A one-dimensional cluster A₃BC with contact forces

The real line holds three bosons A of mass 2, one particle B of mass 2 and one particle C of mass 5. H = Σpᵢ²/2mᵢ + Σgᵢⱼδ(xᵢ − xⱼ) over ten pairs (ħ = 1), where g(AA) = 0, g(AB) = −1, g(AC) = −1 and g(BC) = −1. Is A₃BC stable, and where is the bottom E of its spectrum?

Decimal bounds, including those on the margin of stability, are rounded outwards (lower ones down, upper ones up). Percentages come from the printed bounds.

A pair of reduced mass μ has the cusp exp(−κ|x|), with κ = −μg: κ(AA) = 0 × 1 = 0, κ(AB) = 1 × 1 = 1, κ(AC) = 1 × 10/7 = 10/7 and κ(BC) = 1 × 10/7 = 10/7. So AB is bound at −½ × 1 × 1 = −1/2, AC is bound at −½ × 10/7 × 1 = −5/7 and BC is bound at −½ × 10/7 × 1 = −5/7.

Hall–Post: the internal kinetic energy is the sum of the pairs' relative ones with weights (mᵢ + mⱼ)/13, and each weight divides that pair's energy. That gives E ≥ −3 × (1/2)/(4/13) − 3 × (5/7)/(7/13) − (5/7)/(7/13) = −3991/392 ≥ −10.1812.

Barta: E is at least the least Hψ/ψ of any positive ψ. The product ψ of the ten cusps cancels every δ, and decays in each gap at the rate a = Σκ of the pairs spanning it. With vᵢ = −∂ᵢ ln ψ/mᵢ, the ten orderings up to reflection have
ordering | a | v | Hψ/ψ = −Σ½mv² | probability, rounded to sum to 1
AAABC | 17/7, 34/7, 51/7, 40/7 | −17/14, −17/14, −17/14, 11/14, 8/7 | −407/49 | 0.0512
AAACB | 17/7, 34/7, 51/7, 31/7 | −17/14, −17/14, −17/14, 4/7, 31/14 | −71/7 | 0.0661
AABAC | 17/7, 34/7, 37/7, 40/7 | −17/14, −17/14, −3/14, −3/14, 8/7 | −309/49 | 0.0706
AABCA | 17/7, 34/7, 37/7, 17/7 | −17/14, −17/14, −3/14, 4/7, 17/14 | −37/7 | 0.1660
AACAB | 17/7, 34/7, 34/7, 31/7 | −17/14, −17/14, 0, 3/14, 31/14 | −387/49 | 0.0991
AACBA | 17/7, 34/7, 34/7, 17/7 | −17/14, −17/14, 0, 17/14, 17/14 | −289/49 | 0.1807
ABAAC | 17/7, 34/7, 37/7, 40/7 | −17/14, −17/14, −3/14, −3/14, 8/7 | −309/49 | 0.0706
ABACA | 17/7, 34/7, 37/7, 17/7 | −17/14, −17/14, −3/14, 4/7, 17/14 | −37/7 | 0.1660
ACAAB | 17/7, 37/7, 34/7, 31/7 | −17/14, −4/7, 3/14, 3/14, 31/14 | −51/7 | 0.0910
BAAAC | 31/7, 34/7, 37/7, 40/7 | −31/14, −3/14, −3/14, −3/14, 8/7 | −407/49 | 0.0387
The least value, in AAACB, proves E ≥ −71/7 ≥ −10.1429. The probabilities go as 1/Πa, and averaging with their unrounded values gives E ≤ −6.5736.

The v need not be a gradient. Squaring ∂ᵢ + mᵢvᵢ proves E ≥ −max Σ½mv² whenever the separation speeds of two neighbours, before and after their exchange, add up to at least −2g: 0 for AA, 2 for AB, 2 for AC and 2 for BC. The optimum rounds to this, with v reversed and negated in mirror images.
ordering | v | Σ½mv²
AAABC | −1.07, −1.07, −1.07, 0.44, 1.11 | 6.70855
AAACB | −0.99, −0.99, −0.99, 0.47, 1.8 | 6.73255
AABAC | −1.27, −1.27, −0.41, 0.08, 1.16 | 6.7643
AABCA | −1.33, −1.33, −0.32, 0.58, 1.5 | 6.7312
AACAB | −1.14, −1.14, −0.07, 0.47, 1.97 | 6.71325
AACBA | −1.25, −1.25, −0.04, 1.06, 1.56 | 6.6862
ABAAC | −1.47, −1.2, −0.06, −0.06, 1.12 | 6.7441
ABACA | −1.54, −1.18, −0.19, 0.6, 1.42 | 6.7165
ACAAB | −1.3, −0.57, 0.36, 0.36, 2 | 6.76145
BAAAC | −1.95, −0.22, −0.22, −0.22, 1.05 | 6.70395
In AACBA, for instance, AA has 2 × 0 = 0, AC has 1.21 + 0.79 = 2 with ACABA, CB has 1.1 + 0.9 = 2 with AABCA and BA has 0.5 + 1.5 = 2 with AACAB. Hence E ≥ −6.7643.

For an upper bound, let the rate in a gap depend freely on the two groups that it separates: a = 2.7 for A–A₂BC, 4 for B–A₃C, 5.7 for C–A₃B, 5 for A₂–ABC, 5 for AB–A₂C, 5.5 for AC–A₂B and 6.8 for BC–A₃.
ordering | probability, rounded to sum to 1 | v | Σ½mv² | contacts Σga
AAABC | 0.0571 | −1.35, −1.15, −0.9, 0.55, 1.14 | 7.507 | −6.8 − 5.7 = −12.5
AAACB | 0.0813 | −1.35, −1.15, −0.9, 0.56, 2 | 8.739 | −6.8 − 4 = −10.8
AABAC | 0.0706 | −1.35, −1.15, −0.25, −0.1, 1.14 | 6.467 | −5 − 5.5 − 5.7 = −16.2
AABCA | 0.1489 | −1.35, −1.15, −0.25, 0.56, 1.35 | 5.814 | −5 − 5.5 − 2.7 = −13.2
AACAB | 0.1106 | −1.35, −1.15, 0, 0.5, 2 | 7.395 | −5 − 5 − 4 = −14
AACBA | 0.1639 | −1.35, −1.15, 0, 1.15, 1.35 | 6.290 | −5 − 5 − 2.7 = −12.7
ABAAC | 0.0706 | −1.35, −1.15, −0.25, −0.1, 1.14 | 6.467 | −2.7 − 5 − 5.7 = −13.4
ABACA | 0.1489 | −1.35, −1.15, −0.25, 0.56, 1.35 | 5.814 | −2.7 − 5 − 5.5 − 2.7 = −15.9
ACAAB | 0.1005 | −1.35, −0.56, 0.25, 0.5, 2 | 6.919 | −2.7 − 5.5 − 4 = −12.2
BAAAC | 0.0476 | −2, −0.5, −0.25, −0.1, 1.14 | 7.572 | −4 − 5.7 = −9.7
The unrounded entries give E ≤ −6.6439, and sums of 3, 8 and 24 such functions, with identical particles told apart and then symmetrized, give −6.6546, −6.6702 and −6.6744 (2.1 s).

Against E ≤ −6.6744, relative gaps are 53% for Hall–Post, 52% for Barta and 0.74% for the unrounded v, whose bound is −6.7237 (20 ms). Uncertified, the optimum's multipliers (and the trial state) give probability 0.154 (0.160) to AACBA, 0.132 (0.144) to ABACA and 0.136 (0.144) to AABCA, the trial state's three likeliest orderings, while ⟨δ⟩ is 1.18 (1.22) for AA, 1.72 (1.69) for AB, 1.98 (1.99) for AC and 2.33 (2.31) for BC.

The same bound on the fragments gives thresholds of at least −4.5919 for A + A₂BC, at least −2.5728 for A₂ + ABC, at least −2.2254 for B + A₃C, at least −1.9590 for AB + A₂C, at least −1.7861 for AC + A₂B, at least −1.6875 for C + A₃B and −5/7 for BC + A₃. So A₃BC is stable, by at least 2.0825, or about 31% of |E|.